Ground state of 3 logarithmic charges on the interval (−1, 3) beside 3 fixed charges

3 classical unit charges move on the interval (−1, 3), with the pair energy −ln|x − x′|. Each also has the energy U(x) = −5 ln|x + 1| − 5 ln|x| − 2 ln|x − 3|, from a charge 5 fixed at −1, a charge 5 fixed at 0 and a charge 2 fixed at 3. Find the lowest energy E₀, and how many charges lie on each side of 0.

Bounds, including the cost of any other n, are rounded outwards (lower ones down, upper ones up). Gaps come from the printed bounds.

With the order fixed, and the number n of charges left of 0, every term is convex, so the energy lies above its tangent plane and a stationary point is that sector's minimum. Following Stieltjes, let y = Π(x − x_i). The force on x_i from the other mobile charges is y″/(2y′), and must equal U′ = −5/(x + 1) − 5/x − 2/(x − 3). So (x³ − 2x² − 3x)y″ + (24x² − 46x − 30)y′ vanishes at all 3 zeros of y, and is a multiple of y. The leading power fixes the factor as 78x + λ, with λ still free.

Moving 78xy to the left leaves a tridiagonal eigenvalue problem for λ:
1 ↦ −78x
x ↦ −54x² − 46x − 30
x² ↦ −28x³ − 96x² − 66x
x³ ↦ −150x³ − 108x²
The leading minors of λ minus this matrix, by the three-term recursion, are
λ
λ² + 46λ − 2340
λ³ + 142λ² − 1488λ − 224640
λ⁴ + 292λ³ + 16788λ² − 586944λ − 26619840

The last has 4 real roots. Each gives a y with a different n, as isolating its zeros in interval arithmetic shows, so every sector is covered. Σx and E use the unrounded zeros.
λ | Σx | zeros | n | E, at least
−192.912 | −1.533 | −0.691, −0.512, −0.33 | 3 | 19.1130
−108.821 | 1.471 | −0.628, −0.411, 2.51 | 2 | −0.8090
−31.074 | 4.247 | −0.531, 2.138, 2.641 | 1 | −15.5099
40.807 | 6.815 | 1.785, 2.321, 2.708 | 0 | −25.263309
Each sector attains its E, so −25.263309 ≤ E₀ ≤ −25.263308, with n = 0. Any other n costs at least 9.7 more. For n = 0, y ≈ x³ − 6.815x² + 15.26x − 11.22.

Cluster bounds, for comparison. Averaging over all subsets of m charges, E is 6/(m(m − 1)) times the mean energy of a subset in the weaker field tU, with t = (m − 1)/2. The same equation gives a subset's minimum. The last column is the gap per pair, relative to the unit coupling.
m | t | best positions | minimum | factor | lower bound | gap
2 | 1/2 | 1.885, 2.657 | −8.69829 | 3 | −26.095 | 28%